The curvature of the energy in N for hard-core bosons on a graph of six sites and eight bonds

The bonds ⟨ij⟩ are 1–2, 2–3, 2–4, 2–5, 3–4, 3–5, 4–5, 5–6. N bosons, at most one to a site, have H = Σ [V nᵢnⱼ − t(bᵢ†bⱼ + bⱼ†bᵢ)]. With E(N) the lowest eigenvalue, is G = E(N + 1) + E(N − 1) − 2E(N) positive?
  (a) N = 2; t = 1 on 1–2, 2–5, 5–6 and 2 elsewhere; V = 3 on 1–2, 3–4, 5–6 and −4 elsewhere
  (b) N = 2; t = 1; V = 6

Bounds are rounded outwards (lower ones down, upper ones up). Percentages come from the rounded numbers as printed.

(a) Take N = 1. No off-diagonal element is positive, so by Perron–Frobenius some ground state is nonnegative and has every symmetry. Up to the site permutations (3 4) and (1 6)(2 5), the amplitudes (with their weights) are ψ₁ on 100000 (2), ψ₂ on 010000 (2), ψ₃ on 001000 (2). The weight w counts the configurations that share an amplitude. H is symmetric for the squared norm Σ wψ², and ⟨H⟩ = Σ wψ(Hψ)/Σ wψ². On the amplitudes, H acts as
  (Hψ)₁ = −ψ₂
  (Hψ)₂ = −ψ₁ − ψ₂ − 4ψ₃
  (Hψ)₃ = −4ψ₂ − 2ψ₃
For any positive ψ, the lowest level is a weighted average of the entry-by-entry ratios Hψ/ψ, as the overlap of ψ with that nonnegative ground state shows. So the least ratio is a lower bound (Barta), while ⟨H⟩ is an upper bound. ψ = (5, 28, 31) gives Hψ = (−28, −157, −174), with ratios of about −5.6, −5.61, −5.61. The least gives E(1) ≥ −174/31 ≥ −5.6130, and ⟨H⟩ = (−280 − 8792 − 10788)/(50 + 1568 + 1922) = −331/59 ≤ −5.6101.

Take N = 2. The amplitudes (with their weights) are ψ₁ on 110000 (2), ψ₂ on 101000 (4), ψ₃ on 100010 (2), ψ₄ on 100001 (1), ψ₅ on 011000 (4), ψ₆ on 010010 (1), ψ₇ on 001100 (1). Now
  (Hψ)₁ = 3ψ₁ − 4ψ₂ − ψ₃
  (Hψ)₂ = −2ψ₁ − 2ψ₂ − 2ψ₃ − ψ₅
  (Hψ)₃ = −ψ₁ − 4ψ₂ − ψ₄ − ψ₆
  (Hψ)₄ = −2ψ₃
  (Hψ)₅ = −ψ₂ − 7ψ₅ − 2ψ₆ − 2ψ₇
  (Hψ)₆ = −2ψ₃ − 8ψ₅ − 4ψ₆
  (Hψ)₇ = −8ψ₅ + 3ψ₇
ψ = (3, 6, 6, 2, 29, 36, 17) gives Hψ = (−21, −59, −65, −12, −315, −388, −181), with ratios of about −7, −9.83, −10.83, −6, −10.86, −10.78, −10.65. The least gives E(2) ≥ −315/29 ≥ −10.8621, and ⟨H⟩ = (−126 − 1416 − 780 − 24 − 36540 − 13968 − 3077)/(18 + 144 + 72 + 4 + 3364 + 1296 + 289) ≤ −10.7829.

Take N = 3. The amplitudes (with their weights) are ψ₁ on 111000 (4), ψ₂ on 110010 (2), ψ₃ on 110001 (2), ψ₄ on 101100 (2), ψ₅ on 101010 (4), ψ₆ on 101001 (2), ψ₇ on 011100 (2), ψ₈ on 011010 (2). Now
  (Hψ)₁ = −3ψ₁ − 2ψ₂ − 2ψ₄ − ψ₅
  (Hψ)₂ = −4ψ₁ − ψ₂ − ψ₃ − 4ψ₅
  (Hψ)₃ = −ψ₂ + 2ψ₃ − 4ψ₆
  (Hψ)₄ = −4ψ₁ + 3ψ₄ − 4ψ₅ − ψ₇
  (Hψ)₅ = −ψ₁ − 2ψ₂ − 2ψ₄ − 6ψ₅ − ψ₆ − ψ₈
  (Hψ)₆ = −4ψ₃ − 2ψ₅ − 2ψ₆
  (Hψ)₇ = −ψ₄ − 6ψ₇ − 4ψ₈
  (Hψ)₈ = −2ψ₅ − 4ψ₇ − 14ψ₈
ψ = (1, 2, 1, 2, 4, 1, 12, 29) gives Hψ = (−15, −23, −4, −26, −63, −14, −190, −462), with ratios of about −15, −11.5, −4, −13, −15.75, −14, −15.83, −15.93. The least gives E(3) ≥ −462/29 ≥ −15.9311, and ⟨H⟩ = (−60 − 92 − 8 − 104 − 1008 − 28 − 4560 − 26796)/(4 + 8 + 2 + 8 + 64 + 2 + 288 + 1682) ≤ −15.8678.

Hence G ≥ −15.9311 − 5.613 − 2·(−10.7829) = 0.0217 and G ≤ −15.8678 − 5.6101 − 2·(−10.8621) = 0.2463, a range of 248% of the uncertified numerical value 0.0907. So G > 0, and at any chemical potential μ strictly between −5.1699 and −5.1482, E − μN is lower at N = 2 than at 1 or 3.

(b) Take N = 1. Up to the site permutations (3 4) and (1 6)(2 5), the amplitudes (with their weights) are ψ₁ on 100000 (2), ψ₂ on 010000 (2), ψ₃ on 001000 (2). Now
  (Hψ)₁ = −ψ₂
  (Hψ)₂ = −ψ₁ − ψ₂ − 2ψ₃
  (Hψ)₃ = −2ψ₂ − ψ₃
ψ = (12, 38, 35) gives Hψ = (−38, −120, −111), with ratios of about −3.17, −3.16, −3.17. The least gives E(1) ≥ −111/35 ≥ −3.1715, and ⟨H⟩ = (−912 − 9120 − 7770)/(288 + 2888 + 2450) = −8901/2813 ≤ −3.1642.

Take N = 2. The amplitudes (with their weights) are ψ₁ on 110000 (2), ψ₂ on 101000 (4), ψ₃ on 100010 (2), ψ₄ on 100001 (1), ψ₅ on 011000 (4), ψ₆ on 010010 (1), ψ₇ on 001100 (1). Now
  (Hψ)₁ = 6ψ₁ − 2ψ₂ − ψ₃
  (Hψ)₂ = −ψ₁ − ψ₂ − ψ₃ − ψ₅
  (Hψ)₃ = −ψ₁ − 2ψ₂ − ψ₄ − ψ₆
  (Hψ)₄ = −2ψ₃
  (Hψ)₅ = −ψ₂ + 4ψ₅ − ψ₆ − ψ₇
  (Hψ)₆ = −2ψ₃ − 4ψ₅ + 6ψ₆
  (Hψ)₇ = −4ψ₅ + 6ψ₇
ψ = (7, 18, 23, 16, 4, 7, 2) gives Hψ = (−17, −52, −66, −46, −11, −20, −4), with ratios of about −2.43, −2.89, −2.87, −2.875, −2.75, −2.86, −2. The least gives E(2) ≥ −26/9 ≥ −2.8889, and ⟨H⟩ = (−238 − 3744 − 3036 − 736 − 176 − 140 − 8)/(98 + 1296 + 1058 + 256 + 64 + 49 + 4) = −8078/2825 ≤ −2.8594.

Take N = 3. The amplitudes (with their weights) are ψ₁ on 111000 (4), ψ₂ on 110010 (2), ψ₃ on 110001 (2), ψ₄ on 101100 (2), ψ₅ on 101010 (4), ψ₆ on 101001 (2), ψ₇ on 011100 (2), ψ₈ on 011010 (2). Now
  (Hψ)₁ = 11ψ₁ − ψ₂ − ψ₄ − ψ₅
  (Hψ)₂ = −2ψ₁ + 12ψ₂ − ψ₃ − 2ψ₅
  (Hψ)₃ = −ψ₂ + 5ψ₃ − 2ψ₆
  (Hψ)₄ = −2ψ₁ + 6ψ₄ − 2ψ₅ − ψ₇
  (Hψ)₅ = −ψ₁ − ψ₂ − ψ₄ + 5ψ₅ − ψ₆ − ψ₈
  (Hψ)₆ = −2ψ₃ − 2ψ₅ − ψ₆
  (Hψ)₇ = −ψ₄ + 17ψ₇ − 2ψ₈
  (Hψ)₈ = −2ψ₅ − 2ψ₇ + 17ψ₈
ψ = (1, 2, 10, 2, 6, 33, 1, 1) gives Hψ = (1, 0, −18, −3, −9, −65, 13, 3), with ratios of about 1, 0, −1.8, −1.5, −1.5, −1.97, 13, 3. The least gives E(3) ≥ −65/33 ≥ −1.9697, and ⟨H⟩ = (4 − 360 − 12 − 216 − 4290 + 26 + 6)/(4 + 8 + 200 + 8 + 144 + 2178 + 2 + 2) = −2421/1273 ≤ −1.9018.

Hence G ≥ −1.9697 − 3.1715 − 2·(−2.8594) = 0.5776 and G ≤ −1.9018 − 3.1642 − 2·(−2.8889) = 0.7118, a range of 21% of the numerical value 0.637. So G > 0, and at any chemical potential μ strictly between 0.3121 and 0.8897, E − μN is lower at N = 2 than at 1 or 3.